Young-diagram inequalities for the SU(3) distorted diamond chain

For each n ∈ ℤ, the sites aₙ, bₙ and cₙ have three states (colours), P swaps two sites, and

H = Σₙ [4 [P(aₙ, bₙ) + P(cₙ, aₙ₊₁)] + 3 P(bₙ, cₙ) + 6 [P(aₙ, cₙ) + P(bₙ, aₙ₊₁)]].

Bound the ground-state energy per cell, e, in exact rationals.

Bounds and percentage ranges are rounded outwards (lower ends down, upper ends up), but values after ≈ are rounded to the nearest. The gap and percentages come from the printed bounds.

Averaged over n, let x = ⟨P(aₙ, bₙ) + P(cₙ, aₙ₊₁)⟩/2, y = ⟨P(bₙ, cₙ)⟩ and z = ⟨P(aₙ, cₙ) + P(bₙ, aₙ₊₁)⟩/2, so that e = 8x + 3y + 12z. A block here is two groups of sites, with one coupling inside each and one between them. The sum P(A) of all swaps in a group equals Σ(column − row) over the boxes of its Young diagram, which has at most three rows and is written by row lengths. The swaps across are P(A; B) = P(A ∪ B) − P(A) − P(B), and α⊗β → γ gives the diagrams of A, B and A ∪ B. A block's lowest level, averaged over its images under the lattice's symmetries, is a linear inequality on the means, and a linear program combines these.

Single bonds give x ≥ −1, y ≥ −1 and z ≥ −1, so e ≥ −8 − 3 − 12 = −23. Such blocks of three gain nothing in x, y and z alone.

Blocks of up to four sites:
- 2P(a₁, b₁; c₁) − P(a₁, b₁) is least for [11]⊗[1] → [111], at 2(−3 + 1) − (−1) = −3, tied with [2]⊗[1] → [21], so −x + 2y + 2z ≥ −3.
- P(a₁, a₂; b₁, c₁) is least for [11]⊗[2] → [211], at −2 + 1 − 1 = −2, tied with [2]⊗[11] → [211] and [2]⊗[2] → [22], so x + z ≥ −1 (the last optimum had −2).
Then e = (4/3)(−x + 2y + 2z) + (28/3)(x + z) + (1/3)y ≥ −4 − 28/3 − 1/3 = −41/3 ≈ −13.6667. An optimal point is x = −1/3, y = −1, z = −2/3. Such blocks of five or six gain nothing in x, y and z alone.

All two-group blocks of up to six among seven consecutive sites (ordered a₁, b₁, c₁, a₂, …), with 12 unknowns, stay at −41/3.

From above, take products of antisymmetrized blocks. A swap is −1 inside one, and between blocks its mean is the chance of equal colours. Periods of 1, 2, 3 and 4 cells were searched.
- Single sites, repeated every cell: give colour 1 to a₁, colour 2 to b₁ and colour 3 to c₁. Then x = 0, y = 0 and z = 0, so e ≤ 0.
- Pairs, repeated every cell: antisymmetrize b₁a₂ in colours {1, 2}; give colour 3 to c₁. Then x = (1/2 + 0)/2 = 1/4, y = 0 and z = (0 − 1)/2 = −1/2, so e ≤ −4.
- Up to three sites, repeated every cell: antisymmetrize a₁b₁c₁ in a singlet. Then x = (−1 + 1/3)/2 = −1/3, y = −1 and z = (−1 + 1/3)/2 = −1/3, so e ≤ −29/3 ≈ −9.6667.

Numerically, weighted clusters of 9 sites certify e ≥ −11.990 (2 s for the best cluster tried), and a matrix-product state of bond dimension 32 certifies e ≤ −11.193 (2 s). The gap between the rational bounds −41/3 and −29/3 is 4.00, about 21% of the best upper bound's depth below the infinite-temperature energy of 23/3. By the numerical bounds, the rational lower bound's own error is 41 to 62% of that gap.

The matrix-product state has x = −0.27560, y = −0.96610 and z = −0.50756 (uncertified). Its excess over −41/3, which includes its own error, is the sum of each inequality's slack times its multiplier:

inequality | slack | multiplier | product
−x + 2y + 2z ≥ −3 | 0.32828 | 4/3 | 0.4377
x + z ≥ −1 | 0.21684 | 28/3 | 2.0238
y ≥ −1 | 0.03390 | 1/3 | 0.0113

These products, from the rounded means, add up to 2.4728.

With coupling J on the z bonds, e = 8x + 3y + 2Jz. Other blocks then matter too:
- 2P(a₁, c₁; b₁) − P(a₁, c₁) is least for [11]⊗[1] → [111], at 2(−3 + 1) − (−1) = −3, tied with [2]⊗[1] → [21], so 2x + 2y − z ≥ −3.

J | optimal x, y, z | e ≥
0 to 7/4 | −1, −1/2, 0 | −19/2
7/4 to 4 | −2/3, −1, −1/3 | −25/3 − (2/3)J
4 to 25/4 | −1/3, −1, −2/3 | −17/3 − (4/3)J
25/4 to 16 | 0, −1/2, −1 | −3/2 − 2J